BeB⁸⁺ at a bond length of 0.4: a short moment bootstrap, with its complete proof

An electron moves around two fixed nuclei on the z axis: A, of charge 5, at z = −0.2, and B, of charge 4, at z = 0.2. The boron nucleus is A, not B. The electron's distances are a from A and b from B. E is the ground-state energy. In atomic units, without the constant Coulomb energy between A and B,
  H = −∇²/2 + V, with V = −5/a − 4/b.
A large variational calculation gives a computed E, which guides the searches but is not used in the proofs. The task is to bound E from both sides without a basis set, by a proof that can be checked by hand.

Use the prolate spheroidal coordinates λ = 5(a + b)/2 and μ = 5(a − b)/2, and let p = λ² − μ², so that λ ≥ 1, −1 ≤ μ ≤ 1 and V = 5μ/p − 45λ/p. The lowest state is unique and has no nodes, so it is a function of λ and μ. With Δ = ∇²,
  |∇λ|² = 25(λ² − 1)/p, |∇μ|² = 25(1 − μ²)/p, ∇λ·∇μ = 0, Δλ = 50λ/p, Δμ = −50μ/p.

Let ψ be the lowest state, ⟨X⟩ the mean of X with weight |ψ|², and g = ∇ ln ψ. For any function f, ⟨f(H − E)⟩ = 0, which after integrating by parts reads
  ⟨f|g|²/2 + f(V − E) − Δf/4⟩ = 0.
For any vector field Y, integrating by parts gives
  ⟨Y·g + div Y/2⟩ = 0,
where div(h∇v) = ∇h·∇v + hΔv. Here Y and ∇f must stay bounded near the charges, have no jumps, and grow at most like a power, so that no boundary term is left. The bootstrap keeps a few of these identities, forgets that they come from a wave function, and allows any probability distribution of the configuration and of g that satisfies them. The bound is the lowest energy of any allowed distribution. An identity that this distribution already satisfies can't improve it alone. One that it violates may not either, if other distributions tie with it. To prove a bound, add the identities with multipliers, so that f and Y become sums. Completing the square in g gives
  ⟨f(V − E) − Δf/4 + div Y/2 − |Y|²/(2f)⟩ ≤ 0, provided that f ≥ 0.
So if the function in these brackets is nowhere negative with E₀ in place of E, then (E − E₀)⟨f⟩ ≥ 0, and E ≥ E₀. “Proved” means that this was verified rigorously for all configurations by Bernstein subdivision. Proved bounds are rounded outwards, the window comes from the printed bounds, and its percentage is rounded up. Limits are for ε → 0⁺, and a vanishing probability can still add to a mean that is large there. The distributions are rounded, so they meet even the kept identities only to within about 3% of their terms.

Each round scans a list of 18 simple identities for single additions, taking each f with its matching Y. It also looks for groups, by adding all the identities up to some degree and, if they gain, dropping the least useful in turn. It sets aside additions that gain too little, are numerically doubtful, or would bring more than 6 new identities or 10 in all. Of the rest it keeps the one with the largest estimate of ln(old gap/new gap)/(n + 1), even if another has a better bound. Here n is the number of identities added, and the gap is to the computed E. Any other additions shown are picked afterwards, and only if their bounds are worse and don't nearly tie. The tests on the distributions also come afterwards, and play no part in the choice.

Start with (1) and (2):
  (1) f = 1: ⟨|g|²⟩/2 + 5⟨μ/p⟩ − 45⟨λ/p⟩ − E = 0.
  (2) Y = ∇λ: ⟨∇λ·g⟩ + 25⟨λ/p⟩ = 0.
With f = 1 and Y = 2∇λ, E ≥ −50 is proved.
The allowed distribution with the lowest energy is about this one (computed), which no wave function has:
  probability 1 at λ = 1/ε + 1, μ = 0 (far away, in the midplane), with g = −2∇λ
  probability 4ε at λ = 1, μ = ε − 1 (at A), with g = −2∇λ

Round 1. Some of the candidate identities, tested on this distribution with E = −50:
  (3) Y = μ∇λ: ⟨μ∇λ·g⟩ + 25⟨λμ/p⟩ = 0.
    Here the left side is 0 − 50.0 ≈ −50.0.
  (4) Y = ∇μ: ⟨∇μ·g⟩ − 25⟨μ/p⟩ = 0.
    Here the left side is 0 + 50.0 ≈ 50.0.
  (5) Y = μ∇μ: ⟨μ∇μ·g⟩ + 25⟨1/p⟩/2 − 75⟨μ²/p⟩/2 = 0.
    Here the left side is 0 + 25.0 − 75.0 ≈ −50.0.
  (6) f = μ: ⟨μ|g|²⟩/2 + 25⟨μ/p⟩/2 − 45⟨λμ/p⟩ + 5⟨μ²/p⟩ − E⟨μ⟩ = 0.
    Here the left side is 0 − 25.0 + 90.0 + 10.0 + 0 ≈ 75.0.
Adding identities to those kept so far would give (computed):
  (3): no gain (meaning under about 1% of what is left to gain)
  (4): E ≥ −40.5
  (5): E ≥ −26.2
  (3) and (6): E ≥ −43.7
Keep (5). With f = 1 and Y = 1.33∇λ − 0.8μ∇μ, E ≥ −26.2 is proved.
The allowed distribution with the lowest energy is about this one (computed), which no wave function has:
  probability 1 at λ = 1.45, μ = −0.68 (0.15 from A), with g = −1.33∇λ − 0.544∇μ

Round 2. Some of the candidate identities, tested on this distribution with E = −26.2:
  (3) as above.
    Here the left side is 15.2 − 15.0 ≈ 0.2.
  (7) Y = λ∇μ: ⟨λ∇μ·g⟩ − 25⟨λμ/p⟩ = 0.
    Here the left side is −6.5 + 15.0 ≈ 8.5.
  (4) as above.
    Here the left side is −4.5 + 10.4 ≈ 5.9.
Adding identities to those kept so far would give (computed):
  (3): no gain
  (7): E ≥ −24.88
  (4): E ≥ −24.76
Keep (4). With f = 1 and Y = 1.27∇λ + (0.26 − 0.63μ)∇μ, E ≥ −24.78 is proved.
The allowed distribution with the lowest energy is about this one (computed), which no wave function has:
  probability 0.89 at λ = 1.47, μ = −0.61 (0.17 from A), with g = −1.27∇λ − 0.644∇μ
  probability 0.11 at λ = 1.46, μ = 1 (on the axis, 0.092 from B), with g = −1.27∇λ + 0.37∇μ

Round 3. Some of the candidate identities, tested on this distribution with E = −24.78:
  (3) as above.
    Here the left side is 7.69 − 7.61 ≈ 0.08.
  (6) as above.
    Here the left side is −5.9 − 2.6 + 13.7 + 1.4 − 10.7 ≈ −4.1.
  (8) Y = λμ∇μ: ⟨λμ∇μ·g⟩ + 25⟨λ/p⟩/2 − 75⟨λμ²/p⟩/2 = 0.
    Here the left side is 4.5 + 10.9 − 15.5 ≈ −0.1.
  (9) f = λ: ⟨λ|g|²⟩/2 − 25⟨λ/p⟩/2 − 45⟨λ²/p⟩ + 5⟨λμ/p⟩ − E⟨λ⟩ = 0.
    Here the left side is 22.7 − 10.9 − 57.7 − 1.5 + 36.4 ≈ −11.0.
  (10) Y = λ∇λ: ⟨λ∇λ·g⟩ + 75⟨λ²/p⟩/2 − 25⟨1/p⟩/2 = 0.
    Here the left side is −32.1 + 48.1 − 7.4 ≈ 8.6.
  (11) Y = μ²∇μ: ⟨μ²∇μ·g⟩ + 25⟨μ/p⟩ − 50⟨μ³/p⟩ = 0.
    Here the left side is −1.87 − 5.16 + 0.79 ≈ −6.24.
Adding identities to those kept so far would give (computed):
  (3): no gain
  (3) and (6): E ≥ −24.45
  (8): no gain
  (9) and (10): E ≥ −24.66
  (11): E ≥ −24.37
Keep (11). The optimum is near f = 1 and Y = 1.26∇λ + (0.264 − 0.652μ − 0.112μ²)∇μ.
The search goes on, and adds identities in one more round. A short proof is then sought for each round in turn, from the last back, and this is the latest round that gives one. The best bound proved along the way, by Bernstein subdivision, is E ≥ −23.798, with f = 1 + 0.012λ² + 0.105μ² and Y = (1.1426 + 0.11λ + 0.12μ²)∇λ + (0.281 − 0.5645μ − 0.065μ²)∇μ.

No short proof is found for E₀ = −24.4, so settle for E₀ = −24.53. Try larger and larger scales for the multipliers, rounding them to whole numbers one at a time and optimizing the rest again. The shortest proof found has f = 11 and Y = 14∇λ + (3 − 7μ − μ²)∇μ. Then
  Δf = 0
  div Y = −25(7 − 28λ + 8μ − 21μ² − 4μ³)/p
  |Y|² = 4900(λ² − 1)/p + 25(1 − μ²)(3 − 7μ − μ²)²/p
  U = f(V − E₀) − Δf/4 + div Y/2 = 0.01(26983p − 250(35 + 58λ + 18μ − 105μ² − 20μ³))/p
No term of f is negative, so it remains to show that 2fU ≥ |Y|². Multiply by D = 50(λ² − μ²), which is positive:
  2DU = −8750 − 14500λ − 4500μ + 26983λ² − 733μ² + 5000μ³
  D|Y|² = −233750 − 52500μ + 245000λ² + 42500μ² + 70000μ³ − 52500μ⁴ − 17500μ⁵ − 1250μ⁶
  N = D(2fU − |Y|²) = 137500 − 159500λ + 3000μ + 51813λ² − 50563μ² − 15000μ³ + 52500μ⁴ + 17500μ⁵ + 1250μ⁶
N/(Df²) is lowest near λ = 1.6, μ = 0.68, so try simple squares, including some that are small there, along with factors that can't be negative in any configuration, and choose among them by linear programming:
  N = 6000(3 − 2λ)² + 1100(8 − 5λ)² + 250(1 − 2μ²)²(36 + μ²) + 2500(1 + μ)(3 − 7μ²)²/7 + 1500(1 − μ)/7 + 4700/7 + 500λ + 313λ² + 187μ² + 250μ⁶
In the final forms, every term is a product of squares and of factors that are nonnegative in the allowed ranges, so N ≥ 0 everywhere, and E ≥ −24.53.

For an upper bound, try ψ = P exp(−S), with S = αλ and P a polynomial. With the parameters optimized (computed), a constant polynomial gives −23.019.
For one more term in it, 10 candidates are tried. The best, and a few of those that do clearly worse, would give:
  λ²: −23.023
  μ²: −23.400
  λμ: −23.186
  λ³: −23.022
Keep μ².
The other nine are tried for the next term, and are listed in the same way:
  μ⁴: −23.401
  λ: −23.401
  μ: −23.688
  λ²: −23.403
Keep μ.

Take S = 5λ/4 and P = 10 + 4μ² − 3μ. By the variational principle E ≤ ⟨WP² + |∇P|²/2⟩/⟨P²⟩, where ⟨X⟩ is now the mean of X with weight exp(−2S). Here
  W = V + ΔS/2 − |∇S|²/2 = 5(125 − 88λ + 32μ − 125λ²)/(32p)
  P² = 100 − 60μ + 89μ² − 24μ³ + 16μ⁴
  |∇P|²/2 = 25(9 − 48μ + 55μ² + 48μ³ − 64μ⁴)/(2p)
The volume element is proportional to λ² − μ², with μ from −1 to 1 and λ from 1 to ∞. Every integrand is then a polynomial times exp(−kλ), and the integrals Aₙ of λⁿ exp(−kλ) obey Aₙ = A₀ + nAₙ₋₁/k.
With the exact means, ⟨P²⟩ ≈ 127.757 and ⟨WP² + |∇P|²/2⟩ ≈ −3026.01, which proves E ≤ −23.685.

Together, −24.53 ≤ E ≤ −23.685, a window of 0.845. The continuum starts at 0, so the state is bound, and the window is at most 3.6% of its binding energy.